A two-dimensional donor in a magnetic field and a parabolic dot, with a flux line: moment bounds

In effective atomic units H = ½(p + A)² + (9/32)r² − 1/r in the continuum plane, with A_φ = r + 0.5/r and no spin. Enclose E, the lowest level that goes as e^(imφ) with m = −3 and vanishes at the origin.

Bounds are rounded outwards (lower ones down, upper ones up). Gaps and percentages come from the printed numbers.

The radial potential is 3.125/r² − 1/r − 2.5 + 0.78125r². Without the charge, the lowest radial function is g = r^(5/2) exp(−0.625r²), at 1.875. Write E = 1.875 − b. Then b > 0, and dropping the r² term gives b ≤ 319/72.

The true radial function ψ is positive, so μⱼ = ∫rʲgψ dr are moments of a positive measure. Testing the equation against rʲg gives (b + 1.25j)μⱼ₊₁ = μⱼ + ½j(j + 5)μⱼ₋₁. From μ₀ = 1,
  μ₁ = 1/b
  μ₂ = (μ₁ + 3μ₀)/(b + 1.25) = (4 + 12b)/[b(5 + 4b)]
  μ₃ = (μ₂ + 7μ₁)/(b + 2.5) = (78 + 80b)/[b(5 + 4b)(5 + 2b)]
  μ₄ = (μ₃ + 12μ₂)/(b + 3.75) = (1272 + 3584b + 1152b²)/[b(5 + 4b)(5 + 2b)(15 + 4b)]
  μ₅ = (μ₄ + 18μ₃)/(b + 5) = (22332 + 30800b + 6912b²)/[b(5 + 4b)(5 + 2b)(15 + 4b)(5 + b)]
  μ₆ = (μ₅ + 25μ₄)/(b + 6.25) = (725328 + 2042400b + 962048b² + 115200b³)/[b(5 + 4b)(5 + 2b)(15 + 4b)(5 + b)(25 + 4b)]

So every Hankel determinant of the moments is positive. Each is cleared of positive factors here, and solved within the interval left so far.
  μ₀μ₂ − μ₁²: −5 + 12b² > 0, so b ≥ 0.64549.
  μ₁μ₃ − μ₂²: 155 + 100b − 296b² − 144b³ > 0, so b ≤ 0.75467.
  3×3, from μ₀ to μ₄: 12750 − 12875b − 102400b² − 25200b³ + 149760b⁴ + 112064b⁵ + 20736b⁶ > 0, so b ≥ 0.68636.
  3×3, from μ₁ to μ₅: 10093500 + 29377875b + 15046000b² − 40133200b³ − 70571040b⁴ − 43824384b⁵ − 11639296b⁶ − 1105920b⁷ > 0, so b ≤ 0.69096.

To illustrate, take b a little off the final result. At b = 0.68, μ₁ to μ₄ are 1.47059, 2.31637, 3.96556 and 7.16974, and the matrix from μ₀ has pivots 1.00, 0.154 and −0.23. At b = 0.7, μ₁ to μ₅ are 1.42857, 2.27106, 3.83471, 6.98594 and 13.3352, and the matrix from μ₁ has pivots 1.43, 0.224 and −0.49. So both are excluded.

Exact root isolation continues this, with abs(b) taken at the last upper bound:
last moment | degree in b | b ≥ | b ≤ | gap/abs(b) | seconds
μ₂ | 2 | 0.6 | 4.5 | 5.7 | <0.001
μ₃ | 3 | 0.64 | 0.76 | 0.17 | 0.001
μ₄ | 6 | 0.686 | 0.755 | 0.10 | 0.003
μ₅ | 7 | 0.6863 | 0.6910 | 0.0068 | 0.002
μ₆ | 12 | 0.6885 | 0.6910 | 0.0036 | 0.005
μ₇ | 14 | 0.68859 | 0.68883 | 3.5e-4 | 0.01
μ₈ | 20 | 0.68871 | 0.68883 | 1.7e-4 | 0.02
μ₉ | 22 | 0.688717 | 0.688732 | 2.2e-5 | 0.01
μ₁₀ | 30 | 0.6887252 | 0.6887313 | 8.9e-6 | 0.04
μ₁₁ | 33 | 0.68872525 | 0.68872610 | 1.2e-6 | 0.05
μ₁₂ | 42 | 0.68872574 | 0.68872610 | 5.2e-7 | 0.1
So 1.18627390 ≤ E ≤ 1.18627426. First-order theory gives b ≈ √1.25·Γ(3)/Γ(7/2) ≈ 0.6728, which understates the binding by 2.3%.